Gap of a valence-bond solid of spin 3/2

An infinite chain repeats the sites A, B, of spins 3/2, 3/2. H = Σhᵢ has P(3) on AB and P(2) + P(3) on BA, where P(J) projects two neighbours on total spin J. Bound the bulk gap Δ.

All bounds are rounded outwards (lower ones down, upper ones up). The percentage width comes from the printed bounds, as does the percentage after “at least”, which is rounded down.

The ground state Ω has n = 1, 2 spin-½ singlets on AB, BA, which caps J at 2, 1, and is unique by the AKLT argument. With x = Sᵢ·Sᵢ₊₁:
AB: J = 0, 1, 2, 3 has x = −15/4, −11/4, −3/4, 9/4, so h = (4x + 15)(4x + 11)(4x + 3)/5760
BA: J = 0, 1, 2, 3 has x = −15/4, −11/4, −3/4, 9/4, so h = −(4x + 15)(4x + 11)(x − 3)/360

Upper bounds. The single mode ΣuᵢSᵢᶻΩ is orthogonal to Ω. Sᵢᶻ raises a bond's total spin J by at most 1, so the bond costs K|uᵢ − uᵢ₊₁|², with K the product of the top J's probability, the mean squared matrix element and the first penalty. Correlations are ⟨SᵢᶻSⱼᶻ⟩ = (Sᵢ+1)(Sⱼ+1)/3 times −n/(n+2) for each bond between.
bond | J: probability | squared element | K | −n/(n+2)
AB | 0: 1/6, 1: 5/12, 2: 5/12 | 2 → 3: 7/20 | 7/48 | −1/3
BA | 0: 3/8, 1: 5/8 | 1 → 2: 2/3 | 5/12 | −1/2
For uᵢ = (−1)ⁱ a cell has energy 9/4 and squared norm 25/3, so Δ ≤ 27/100. Optimizing a plane wave that alters Ω's matrix-product tensors on 1, 2, 3, 4 sites (7, 30, 94, 386 parameters, 0.8 s) gives Δ ≤ 0.254, 0.2257, 0.2241, 0.2239 at a phase per cell of 0. On 3 sites, waves with Sᶻ = 0, 1, 2 give 0.2241, 0.2241, 0.551.

On three sites the penalized spins of the two bonds overlap by 6j symbols. The lowest sectors of h₁ + h₂ with several states in which both bonds can be penalized:
sites | total spin | bond spins | overlaps | least nonzero level
ABA | 3/2 | 3 × 2,3 | [[√35/20,1/20]] | 7/10
ABA | 5/2 | 3 × 2,3 | [[√10/5,1/5]] | (E − 1)(25E² − 50E + 14) = 0, E = (5 − √11)/5
ABA | 7/2 | 3 × 2,3 | [[√3/2,1/2]] | 1
BAB has the same least levels as ABA.
Over all sectors, listed or not, the nonzero levels are at least 0.3366 on ABA and BAB. As H² ≥ Σ(hᵢ + hᵢ₊₁)² − Σhᵢ², and h² is at most its largest weight times h, H² ≥ γH holds with γ, set by AB, equal to 0.3366 + 0.3366 − 1, which is not positive.

A short certificate, checked exactly:
on ABAB, 0.48{h₁,h₂} + {h₁,h₃} + 0.48{h₂,h₃} + 0.2P₁(3) + 0.46P₂(2) + 0.6P₂(3) + 0.2P₃(3) ≥ 0
on BABA, 0.52{h₁,h₂} + {h₁,h₃} + 0.52{h₂,h₃} + 0.2P₁(2) + 0.2P₁(3) + 0.48P₂(3) + 0.22P₃(2) + 0.08P₃(3) ≥ 0
More distant products are ≥ 0, so adding the translates gives H² ≥ 0.12H, and Δ ≥ 0.12.

Lower bounds. Let εₘ be the least nonzero level of m consecutive terms with open ends. Terms more than 1 apart commute, so their products are ≥ 0, and ‖h‖ ≤ 1. Squaring the block and adding its translates, as Knabe did, then gives Δ ≥ (mεₘ − 1)/(m − 1). Gosset and Mozgunov's weights j(m + 1 − j) on the terms give (28/27)(ε₆ − 3/28) at m = 6. More flexibly, a semidefinite program makes Σᵢⱼhᵢhⱼ/(m − |i − j|) − γΣhᵢ/m + Y⊗1 − 1⊗Y ≥ 0 on the block, where Y acts on the excited states of m − 1 terms, within each total spin. Over all translates Y cancels and only distant products are missing, so H² ≥ γH and Δ ≥ γ.
m | largest matrix | εₘ ≥ | its total spin and sites | Knabe | Gosset–Mozgunov | unknowns in Y | γ | seconds
2 | 4 | 0.3366 | 5/2, ABA | none | none | 3 | fails (≈ −0.33) | 0.03
3 | 11 | 0.3034 | 2, ABAB | none | 0.00472 | 34 | 0.142 | 0.1
4 | 36 | 0.2750 | 5/2, ABABA | 1/30 | 5/56 | 371 | 0.2183 | 0.4
5 | 120 | 0.2625 | 3, ABABAB | 5/64 | 0.130 | 4316 | 0.2226 | 22
6 | 426 | 0.2552 | 5/2, ABABABA | 0.106 | 0.153 | – | not run | 1

What mattered at m = 4. Each version of that inequality is limited by a worst block state (uncertified), whose products at distance 0, 1, … add up to about the best γ, in units of its energy. With Y = 0 it has 17, 33, 33, 17% of its energy on successive terms (averaged over degenerate states), whereas Y forces equal shares, on average over where the block starts.
version | % of its energy in the leading parts of h | products by distance | γ
Y = 0 | AB(3): 50, BA(2): 48, BA(3): 2 | 1.0000, −1.0224, 0.0974, 0.0011 | 0.0761
no products beyond distance 1 | AB(3): 50, BA(2): 47, BA(3): 3 | 1.000, −1.010 | none
full | AB(3): 51, BA(2): 48, BA(3): 1 | 1.000, −0.888, 0.103, 0.003 | 0.2183

So 0.2226 ≤ Δ ≤ 0.2239, a width of 0.58% of the upper bound. The bound from the best explicit u above is too high by at least 20%.